Weighted clusters for the spin-1/2 XY model on the bond-decorated hyperhoneycomb lattice, J = (1, 0.4), Δ = 0

Spins 1/2 sit on the infinite hyperhoneycomb lattice with an extra site on every bond. Its 3D cell has ten sites (A1 to A4, B1, B2, C1 to C4), and C1(0,−1,0) is C1 shifted by (0,−1,0) cells. Each cell's twelve bonds form two symmetry classes:
class 1, J₁ = 1: A1–B1, A2–B2, A3–B1, A4–B2 (making three-site paths)
class 2, J₂ = 0.4: A1–C1, A1–C2, A2–C1(0,−1,0), A2–C2, A3–C3(0,0,1), A3–C4(−1,0,1), A4–C3, A4–C4 (making chains)
H = Σ J (SˣᵢSˣⱼ + SʸᵢSʸⱼ + Δ SᶻᵢSᶻⱼ) counts each bond once, with Δ = 0 and ħ = 1. Bound the ground-state energy per site, e.

Bounds are rounded outwards (lower ones down, upper ones up). Gaps and percentages come from the printed numbers.

Let t₁, t₂ be the means of ⟨SˣSˣ + SʸSʸ⟩ over each class and z₁, z₂ those of ⟨SᶻSᶻ⟩ over each class. Then e = 0.4 t₁ + 0.32 t₂. One bond splits by its total Sᶻ, with levels −0.5, 0.5, 0 in class 1; −0.2, 0.2, 0 in class 2. Term by term, e ≥ −(2/5) × 0.5 − (4/5) × 0.2 = −0.3600.

Any state bounds e from above. These repeat a unit along the given cell vectors, perhaps with commuting or disjoint gates on top, so that interval arithmetic can evaluate them on the infinite lattice.
optimized unit | repeated by | e ≤
ten unentangled spins | (1,0,0) (0,1,0) (0,0,1) | −0.18 + 10⁻⁶
ten spins with 12 commuting gates exp(−iθSᶻSᶻ), one a bond, in local axes | (1,0,0) (0,1,0) (0,0,1) | −0.2117
two 10-site clusters | (1,1,0) (1,0,−1) (1,−1,0) | −0.2130
two 10-site clusters joined by four 4-site and one 3-site gate | (1,0,0) (0,2,0) (0,1,−1) | −0.2169

For Anderson's cluster bound, spread one cell's total couplings, 4 for t₁, 3.2 for t₂, 0 for z₁ and 0 for z₂, over the matching terms in a cluster, to make an operator W. Averaged over its symmetry copies, ⟨W⟩ = 10e in the ground state, so e ≥ λ/10 for its lowest eigenvalue λ. The weights can be tuned, and other terms added with weights that cancel over equivalent places, since neither changes that average. These are six of 47 clusters tried with tuned weights, each the best trade-off of bound and simplicity in its size range, except V, picked as a weaker contrast:
I, A1 with its three neighbours and one further site: A1, B1, A3, C1, C2
II, B1 with its two neighbours and four further sites: B1, A1, A3, C1, C2, C3(0,0,1), C4(−1,0,1)
III, A1 with its three neighbours and five further sites: A1, B1, A3, C1, C2, A2, A2(0,1,0), C3(0,0,1), C4(−1,0,1)
IV, B1 with its two neighbours and eight further sites: B1, A1, A3, C1, C2, C3(0,0,1), C4(−1,0,1), A2, A2(0,1,0), A4(0,0,1), A4(−1,0,1)
V, A1 with its three neighbours and eight further sites: A1, B1, C1, C2, A2, A2(0,1,0), B2, B2(0,1,0), C1(0,−1,0), C2(0,1,0), A1(0,1,0), A1(0,−1,0)
VI, a class-2 bond with its three neighbours and nine further sites: A1, C1, C2, B1, A2(0,1,0), B2(0,1,0), C2(0,1,0), A2, A3, B2, A4(0,1,0), C1(0,−1,0), C3(0,0,1), C4(−1,0,1)

The table has certified lower bounds on e, with the number of free weights in brackets. The gap is from a row's best bound to the best trial state's energy, relative to that energy's magnitude, 0.2169.
cluster | sites | bonds by class | equal weights | tuned weights | added pair terms | added four-site terms | gap | seconds
I | 5 | 2+2 | −0.2386 | −0.2304 (2) | none free | none free | 6.2% | 0.1
II | 7 | 2+4 | −0.2249 | none free | none free | none free | 3.7% | 0.1
III | 9 | 2+6 | −0.2343 | −0.2238 (6) | −0.2236 (12) | −0.2236 (77) | 3.1% | 2
IV | 11 | 2+8 | −0.2391 | −0.2229 (2) | none free | none free | 2.8% | 0.9
V | 12 | 3+8 | −0.2609 | −0.2429 (8) | −0.2428 (32) | not run | 12% | 3
VI | 14 | 5+8 | −0.2298 | −0.2221 (20) | not run | not run | 2.4% | 14
On VI, tuned weights close 60% of the gap from −0.2298. The 11 sites of IV beat the 12 of V by 0.0199.

Number the sites of IV from 1 to 11. Each row's terms share its weight evenly.
for | terms | equal weight | mean in a ground state of that W | tuned weight
t₁ | 1–2, 1–3 | 4 | −0.348 | 4
t₂ | 2–4, 2–5, 3–6, 3–7 | 1.6 | −0.186 | 2.9
t₂ | 4–9, 5–8, 6–10, 7–11 | 1.6 | −0.439 | 0.3
z₁ | 1–2, 1–3 | 0 | −0.120 | 0
z₂ | 2–4, 2–5, 3–6, 3–7 | 0 | −0.032 | −0.1
z₂ | 4–9, 5–8, 6–10, 7–11 | 0 | −0.192 | 0.1
Equal weights let t₂ be −0.439 on 4–9 but −0.186 on the equivalent 2–4. Tuning gives these two terms the weights 0.075 and 0.73, and both means become −0.281 in a mixture of the tuned W's lowest states. For total Sᶻ = 1/2, 3/2, 5/2, 7/2, 9/2, W's lowest levels are −2.2285, −2.2123, −2.1609, −2.0033, −1.4919, and no other sector goes below the least of them. With these rounded weights, interval Cholesky factorization proves W ≥ −2.2285, so e ≥ −0.2229.

The best lower bound is the table's entry for VI with tuned weights, whose certificate isn't printed. So −0.2221 ≤ e ≤ −0.2169, which is 0.0369 to 0.0421 below the unentangled state's −0.18. Quantum Monte Carlo on 1440 sites at temperature 1/40 gives an uncertified −0.2178 ± 0.0001, 83% of the way from the lower bound to the upper.
uncertified mean | optimum of cluster VI | best trial state | difference × coefficient in e
t₁ | −0.3333 | −0.3316 | 0.0007
t₂ | −0.2772 | −0.2633 | 0.0044
z₁ | −0.1044 | −0.1038 | 0.0000
z₂ | −0.0580 | −0.0513 | 0.0000
The last column adds up to 0.0051, which differs from cluster VI's gap of 0.0052 owing to rounding.

Retuning cluster IV, without added terms, at other values of Δ gives these bounds, beside its uncertified means:
Δ | e ≥ | t₁ | t₂ | z₁ | z₂
−0.6 | −0.1922 | −0.32 | −0.28 | −0.07 | −0.04
−0.4 | −0.2011 | −0.32 | −0.28 | −0.08 | −0.05
−0.2 | −0.2114 | −0.33 | −0.28 | −0.09 | −0.05
0.2 | −0.2355 | −0.33 | −0.28 | −0.11 | −0.06
0.4 | −0.2491 | −0.33 | −0.28 | −0.12 | −0.07
0.8 | −0.2794 | −0.32 | −0.26 | −0.14 | −0.08
Used as a trial state at another Δ, the original ground state has energy e + (0.4 z₁ + 0.32 z₂)(Δ), which can't be below that row's bound. Since e ≤ −0.2169, Δ = 0.8 gives 0.4 z₁ + 0.32 z₂ ≥ (−0.2794 + 0.2169)/0.8 ≥ −0.079 and Δ = −0.6 gives 0.4 z₁ + 0.32 z₂ ≤ (−0.1922 + 0.2169)/(−0.6) ≤ −0.041.